The Hartree–Fock weight in OB₂, from energy moments

OB₂ is linear, in the order B–O–B along z. It has B–O = 1.32 Å. Ĥ is the Coulomb Hamiltonian of 10 electrons (8 more are frozen) in 10 orbitals: 2σu² 1πu⁴ 4σg² 3σu² of Hartree–Fock (RHF) in cc-pVDZ, and the lowest 5 of the 6 virtual combinations closest to the STO-3G space. Its rounded integrals define a finite-basis problem, not the continuum one. Energies are in mEh, with totals counted from E(RHF) = −124.177 Eh. The Fock levels are 2σu −932 (66% on O), 1πu −663 (83% on O), 4σg −415 (98% on B), 3σu −385 (96% on B), 1πg 145 (100% on B), 2πu 275 (83% on B) and 5σg 527 (74% on B). Percentages are uncertified weights of orbitals on sets of like atoms and, below, of vectors in excitations i → a of the RHF determinant (only the largest are listed).

ψ is the lowest of 2552 ¹Ag states (in D₂h), with energy E₀. Bound w = |⟨Φ|ψ⟩|², for the RHF determinant Φ, from its Lanczos coefficients a_k (diagonal) and b_k, which encode its energy moments, and a sharp floor under the second level. Bounds are rounded outwards. Widths are taken from the printed bounds; other table entries, intermediate steps and diagnostics use unrounded values.

As exceptions, (V/D)², the share of the variance and the share of the slack come from the printed numbers.

The second ¹Ag level (39% 3σu² → 1πg²), rounded down, is β = 218. A verified Cholesky factorization of Ĥ − β plus a rank-one term proves that only ψ lies below it (this step needs the whole matrix, and is not timed below). So w is Φ's whole weight below 218. These are the heaviest excitations in ψ, each with the norm V and mean energy D of its part of ĤΦ, and the first-order weight (V/D)² (all uncertified):
excitation | coupling V | energy D | (V/D)² | weight in ψ
4σg 3σu → 1πg 2πu | 109 | 1072 | 0.010 | 0.030
4σg² → 1πg² | 59 | 623 | 0.0090 | 0.012
3σu² → 1πg² | 54 | 569 | 0.0090 | 0.011
1πu² → 2πu² | 158 | 1623 | 0.0095 | 0.0097
4σg² → 2πu² | 61 | 904 | 0.0046 | 0.0055

Their V² make up 60% of the variance, b₁² = 279.03². With a₁ = 0, Cantelli's inequality gives w ≥ 218²/(218² + 279.03²) ≈ 0.379. Next, a₂ = 1362.24, so the Ritz values are 681.12 ∓ √(681.12² + 279.03²) = −54.94 and 1417.18. As E₀ is below the first, averaging (Ĥ − 1417.18)² in Φ gives w ≤ (279.03² + 1417.18²)/1472.12² ≈ 0.963 (Gauss). For the other side, the pivots of the Lanczos matrix minus β start from d₁ = −218, with d₂ = 1362.24 − 218 + 279.03²/218 = 1501.4. Closing the chain with a* = β + b₂²/d₂ = 218 + 829.08²/1501.4 = 675.8 makes β an eigenvalue, with the levels −124.1, 218 and 1944.2 (Gauss–Radau) and the lowest eigenvector (1, −0.4449, 0.4611). No spectrum with these moments has less weight below β (Chebyshev–Markov–Stieltjes), so w ≥ 1/(1 + 0.4449² + 0.4611²) ≈ 0.708.

Repeating this for 10 steps (98 ms to find a_k and b_k), the lowest levels also enclose E₀ (Lehmann, Ritz). The last column uses the uncertified w = 0.90866:
k | a_k | b_k | d_k | a* | E₀ ≥ | E₀ ≤ | w ≥ | w ≤ | width/(1 − w)
1 | 0 | 279 | −218 | −139 | −357.2 | 0 | 0.379 | 1 | 6.8
2 | 1362 | 829 | 1501 | 676 | −124.2 | −54.9 | 0.708 | 0.963 | 2.8
3 | 2416 | 1499 | 1740 | 1509 | −93.3 | −67.5 | 0.813 | 0.939 | 1.4
4 | 3594 | 1817 | 2085 | 1801 | −83.7 | −72.8 | 0.858 | 0.923 | 0.71
5 | 4527 | 2099 | 2726 | 1834 | −79.4 | −74.8 | 0.883 | 0.915 | 0.35
6 | 4982 | 2089 | 3148 | 1604 | −77.3 | −75.5 | 0.898 | 0.911 | 0.14
7 | 4780 | 2074 | 3176 | 1572 | −76.37 | −75.81 | 0.9048 | 0.9097 | 0.054
8 | 3999 | 1826 | 2427 | 1592 | −76.11 | −75.91 | 0.9071 | 0.9091 | 0.022
9 | 4354 | 2063 | 2762 | 1759 | −76.018 | −75.941 | 0.90802 | 0.90884 | 0.0090
10 | 4717 | 2262 | 2958 | 1949 | −75.985 | −75.953 | 0.90838 | 0.90874 | 0.0039

At k = 3, 76% of the slack is in the lower bound, whose spectrum puts 0.16 at 218. The true second level has no weight, and the heaviest excited levels have 0.046 at 461 (30% 3σu² → 1πg²), 0.0088 at 600 (48% 3σu² → 2πu²) and 0.0062 at 685 (32% 1πu → 2πu), uncertified. Lowering β to 71 or −17 would leave w ≥ 0.584 or 0.151. Knowing E₀ = −75.96 would give Eckart's w ≥ 218/293.96 ≈ 0.741, and Gordon's w ≤ 1/(1 + (75.96/279.03)²) ≈ 0.932, and then [0.869, 0.916] at k = 2, [0.893, 0.911] at k = 3 and [0.9024, 0.9094] at k = 4.

Varying B–O, with new orbitals each time:
B–O | b₁ | a₂ | b₂ | β | w ≥ (Cantelli) | w at k = 2 | w later | heaviest excitation
1.10 Å | 300 | 1715 | 926 | 237 | 0.383 | [0.745, 0.972] | [0.9222, 0.9247] at k = 8 | 2.5% 4σg 3σu → 1πg 2πu
1.32 Å | 279 | 1362 | 829 | 218 | 0.379 | [0.708, 0.963] | [0.9048, 0.9097] at k = 7 | 3.0% 4σg 3σu → 1πg 2πu
1.50 Å | 268 | 1134 | 743 | 207 | 0.374 | [0.685, 0.953] | [0.8935, 0.8957] at k = 8 | 3.2% 4σg 3σu → 1πg 2πu
1.80 Å | 256 | 890 | 615 | 170 | 0.306 | [0.628, 0.934] | [0.8711, 0.8756] at k = 8 | 2.6% 4σg 3σu → 1πg 2πu
2.10 Å | 248 | 758 | 508 | 87 | 0.109 | [0.471, 0.919] | [0.8553, 0.8596] at k = 10 | 3.1% 2σu 4σg → 1πg 2πu

So w falls at each step from 1.10 Å to 2.10 Å.